An off-centre donor in a parabolic well and a perpendicular magnetic field

The confinement has ω_z = 0.1, and B = 1 lies along z. In effective atomic units and without spin, H = ½(p + A)² + 0.005(z − 1)² − 1/r, with A = (−½y, ½x, 0). Enclose E, the lowest level with L_z = m = −3, in the 3D continuum.

Bounds, including intermediate ones, are rounded outwards (lower ones down, upper ones up), and each ε up to which W ≥ 0 is proved is rounded down. Gaps and percentages come from the printed numbers.

In this sector H = H₀ − 1/r with H₀ = ½p² + 0.125ρ² + 0.005z² − 0.01z − 1.495, where ρ² = x² + y². Its transverse frequency is 0.5. Its spectrum in the sector starts at E₀ = 4·0.5 + 0.5·0.1 − 1.5 = 0.55.

Dropping the harmonic terms leaves the Coulomb level n = 4, so E ≥ −1/32 − 1.5. By the diamagnetic inequality, 0.46(p + A)² − 1/r ≥ −0.5/0.92. The rest of H is at least 0.0541, so E ≥ −0.4894. The tangent 0.125ρ² ≥ 1.4385 − 4.13875/ρ² turns |m| = 3 into 0.85 and n into 1.85, so dropping the well in z, E ≥ −0.2076. Giving 0.08p² to the attraction puts its level n = 4 at −0.03125/0.16. Then H₀ − 0.08p² starts at 2.05·√0.84 − 1.5 ≥ 0.3788. Together, E ≥ 0.1834. From above, the trial function r³ e^(−λr) with nℓ = 4f has ⟨H⟩ = 0.5λ² − 0.25λ − 1.495 + 2.5125/λ², and λ = 1.6 gives E ≤ 0.3665.

To prove E ≥ ε, show that H − ε has no negative eigenvalue. For a share t of the kinetic energy, write H − ε = [t(p² + λ²)/2 − 1/r] + W. The bracket is diagonal in the Sturmians, which are Coulomb functions with the common exponent λ and ⟨1/r⟩ = 1. Its entries are tλn − 1, with n = radial nodes + ℓ + 1, so only the first few are negative. If W ≥ 0, then W ≥ WP(PWP)⁻¹PW for any projector P (Aronszajn), and with P on a few Sturmians that leaves a finite matrix. For one function φ, with w = ⟨s, Wφ⟩ on each Sturmian s, the determinant changes sign, so that one negative eigenvalue is lifted, if ⟨φ, Wφ⟩ + Σw²/(tλn − 1) < 0. Sturmians left out of a table have w = 0.

Take t = 0.131, λ = 1.8 and ε = 0.198. Then H₀ − 0.0655p² starts at 2.05·√0.869 − 1.5 ≥ 0.41101. That is at least ε + tλ²/2 = 0.41022, so W ≥ 0. For the single Sturmian φ with nℓ = 4f,
  Wφ = [6.2568/r − 3.313 + 0.125ρ² + 0.005z² − 0.01z]φ.
The table has each operator's element between s and φ at λ = 1. By scaling, w is their sum with the weights −3.313/1.8 ≈ −1.84056, 0.125/1.8³ ≈ 0.0214335, 0.005/1.8³ ≈ 8.57339e-4 and −0.01/1.8² ≈ −0.00308642, plus 6.2568 for s = φ.
s (nℓ) | overlap | ρ² | z² | z | w | tλn − 1 | w²/(tλn − 1)
4f | 4 | 80 | 10 | 0 | 0.6178 | −0.0568 | −6.720
5f | −√2 | −60√2 | −15√2/2 | 0 | 0.7752 | 0.179 | 3.357
5g | 0 | 0 | 0 | 5√2 | −0.02182 | 0.179 | 0.0027
6f | 0 | 40 | 5 | 0 | 0.8616 | 0.4148 | 1.790
6g | 0 | 0 | 0 | −√5 | 0.006901 | 0.4148 | 1.1e-4
6h | 0 | −8√5 | 8√5 | 0 | −0.3681 | 0.4148 | 0.3267
7f | 0 | −4√30/3 | −√30/6 | 0 | −0.1573 | 0.6506 | 0.03803
7h | 0 | 4√15/3 | −4√15/3 | 0 | 0.1063 | 0.6506 | 0.01737
The last column and ⟨φ, Wφ⟩ = 0.6178 add up to −0.57 < 0. That lifts the bracket's only negative entry, so E ≥ 0.198.

Now P takes all Sturmians with n ≤ N. The upper bound is Rayleigh–Ritz's in the same shells, with its own λ, and both are checked in interval arithmetic.
N | functions | λ | t | lower | upper | gap/binding | seconds, given λ
4 | 1 | 1.7 | 0.139 | 0.201 | 0.37 | 0.51 | 0.02
5 | 3 | 2.2 | 0.099 | 0.204 | 0.294 | 0.27 | 0.01
6 | 6 | 1.8 | 0.1265 | 0.2104 | 0.244 | 0.10 | 0.02
8 | 15 | 1.8 | 0.125 | 0.2150 | 0.2235 | 0.026 | 0.02
10 | 28 | 2 | 0.1086 | 0.21794 | 0.21966 | 0.0052 | 0.03
13 | 55 | 2.5 | 0.07944 | 0.218604 | 0.21881 | 6.2e-4 | 0.03
17 | 105 | 2.5 | 0.07943 | 0.2186736 | 0.2186812 | 2.3e-5 | 0.07
23 | 210 | 3 | 0.05979 | 0.21867620 | 0.21867642 | 6.6e-7 | 0.4
The binding energy obeys 0.33132358 ≤ E₀ − E ≤ 0.33132380, and relative gaps use its lower end. The earlier lower bounds fall short of the best upper one by 528% (free atom), 214% (diamagnetic inequality), 129% (tangent), 11% (shared kinetic energy) and 6.2% (one-function projection). For a host like GaAs (mass 0.067, permittivity 12.5) the energy unit is 11.7 meV, so this level lies about 3.88 meV below E₀ at 6.75 T.

Keeping only the lowest angular momenta, at N = 17 and the same λ, with t searched afresh:
max ℓ | its weight in ψ at N = 23 (uncertified) | lower | upper
3 | 0.8840 | 0.2091 | 0.269
4 | 0.0053 | 0.2098 | 0.268
5 | 0.0927 | 0.2167 | 0.230
6 | 0.0018 | 0.2167 | 0.229
7 | 0.0132 | 0.21822 | 0.2212

At N = 17 and λ = 2.5, a small t leaves more Sturmians with tλn < 1, and a large t makes W ≥ 0 fail sooner:
t | 1/(tλ) | W ≥ 0 is proved up to ε = | lower
0.008 | 50.0 | 0.5167 | none found
0.02 | 20.0 | 0.4668 | none found
0.04 | 10.0 | 0.3835 | 0.21855
0.07943 | 5.04 | 0.21868 | 0.2186736
0.15 | 2.67 | −0.0788 | −0.079

The best Ritz function's moments (uncertified), with the first trial's in brackets, are ⟨1/r⟩ ≈ 0.350 (0.400), ⟨ρ²⟩ ≈ 7.46 (7.81), ⟨z²⟩ ≈ 2.78 (0.977) and ⟨z⟩ ≈ 0.288 (0).

Other levels, bounded the same way:
sector | level | lower | upper | level − E ≥ | ≤
m = 0 | 1 | −0.32263 | −0.32260 | −0.54131 | −0.54127
m = −1 | 1 | 0.05661 | 0.05662 | −0.16207 | −0.16205
m = −2 | 1 | 0.16328 | 0.16329 | −0.05540 | −0.05538

Varying B:
B | E₀ | binding at least | at most
0.35 | 0.225 | 0.21541 | 0.21542
0.7 | 0.4 | 0.28650 | 0.28651
1 | 0.55 | 0.33132 | 0.33133
1.4 | 0.75 | 0.37968 | 0.37969